Umbrella motion of 2,5-difluoroaniline

Let x measure the pyramidal distortion at N in 2,5-difluoroaniline (SMILES Nc1cc(F)ccc1F), as mass-weighted distance from planarity along a relaxed path, in units of 0.63 √u Å. In cm⁻¹, on the whole line,

H = −42.5 d²/dx² + V, V = −1196.6x² + 870.6x⁴.

V was fitted to MP2/def2-TZVP energies for |x| ≤ 1.0 (rms error 4 cm⁻¹); the rounded numbers define H. Bound the lowest even and odd levels, E₀ and E₁, and their difference δ. All claims are about this model, not about experiment.

Bounds, including derived ones and any figure marked "at most", are rounded outwards (lower ones down, upper ones up). Widths, ratios and the percentage come from the printed numbers.

V has minima of −411.2 at x = ±0.829, with harmonic quantum 637.8. A tangent to V as a function of x² is an oscillator that lies under it:

V ≈ −426.6 + 22.24x² + 870.6(x² − 0.7)².

Dropping the last term gives E₀ ≥ −396, from −426.6 + √(42.5·22.24). That falls short of the best upper bound below by 94% of the zero-point energy, 248.8. The tangent at x² = 0.78 gives E₁ ≥ −282, from −529.7 + 3√(42.5·161.536).

Bazley and Fox keep part of what was dropped: R² ≥ RPR for any projector P. For that take

V = −5885.256 + 3330.52x² + 870.6(x² − 2.6)².

Its oscillator has states |n⟩ at −5885.256 + 376.227(2n + 1), and R = x² − 2.6 has ⟨n|R|n⟩ = 0.05648(2n + 1) − 2.6 and ⟨n + 2|R|n⟩ = 0.05648√((n + 1)(n + 2)). The rest of V is 870.6R². With P on the first N states of a given parity, only finitely many levels move. For N = 1, R|0⟩ = −2.544|0⟩ + 0.07988|2⟩, so the even block is

[123.3, −176.9; −176.9, −3998.6],

with lowest eigenvalue at least −4007; the first unmoved even level is −2499. The smaller of the two bounds E₀, and is still below the tangent bound. Upper ends in the table are Ritz values in the same N + 1 states.

N | E₀ | E₁ | δ | width/final δ | time
1 | [−4007, −26] | [−3259, 82] | [−3233, 4089] | 110 | 7 ms
2 | [−2516, −111] | [−1779, −49] | [−1668, 2467] | 63 | 8 ms
4 | [−165.1, −161.7] | [−96.89, −96.16] | [64.8, 69.0] | 0.064 | 8 ms
6 | [−162.441, −162.358] | [−96.305, −96.277] | [66.05, 66.17] | 0.0018 | 10 ms
8 | [−162.36404, −162.36356] | [−96.27983, −96.27952] | [66.08373, 66.08452] | 1.2×10⁻⁵ | 10 ms
10 | [−162.3635969, −162.3635935] | [−96.2795494, −96.2795464] | [66.084044, 66.084051] | 1.1×10⁻⁷ | 10 ms

The two brackets separate at N = 4. At N = 4 the lower bound on E₀ is off by at most 2.8 and the upper one by at most 0.67. The last row also gives E₂ in [263.78464, 263.78467] and E₃ in [590.77252, 590.77259]. Since E₀ < V(0) = 0, the ground state of 2,5-difluoroaniline dips at planarity; the higher eigenvalues of the last row's matrices show that exactly 2 levels lie below the barrier. E₃ − E₂ is 4.9 times δ. The semiclassical estimate 637.8·exp(−0.657)/√(eπ) = 113, with the barrier integral at the harmonic level, is 1.71 times δ.

With the same V and other masses, and R chosen afresh for each:

change | kinetic coefficient | N | E₀ | δ | lower end/66.084044
D for H on N | 24.8 | 10 | [−201.400, −201.398] | [22.940, 22.941] | 0.347
T for H on N | 18.3 | 10 | [−223.484, −223.483] | [10.830, 10.832] | 0.164

Gaps and ratios use the printed bounds unless stated. Intermediate decimals and uncertified values are each rounded from full precision. The final bounds are the row N = 10, and the worked block is the row N = 1.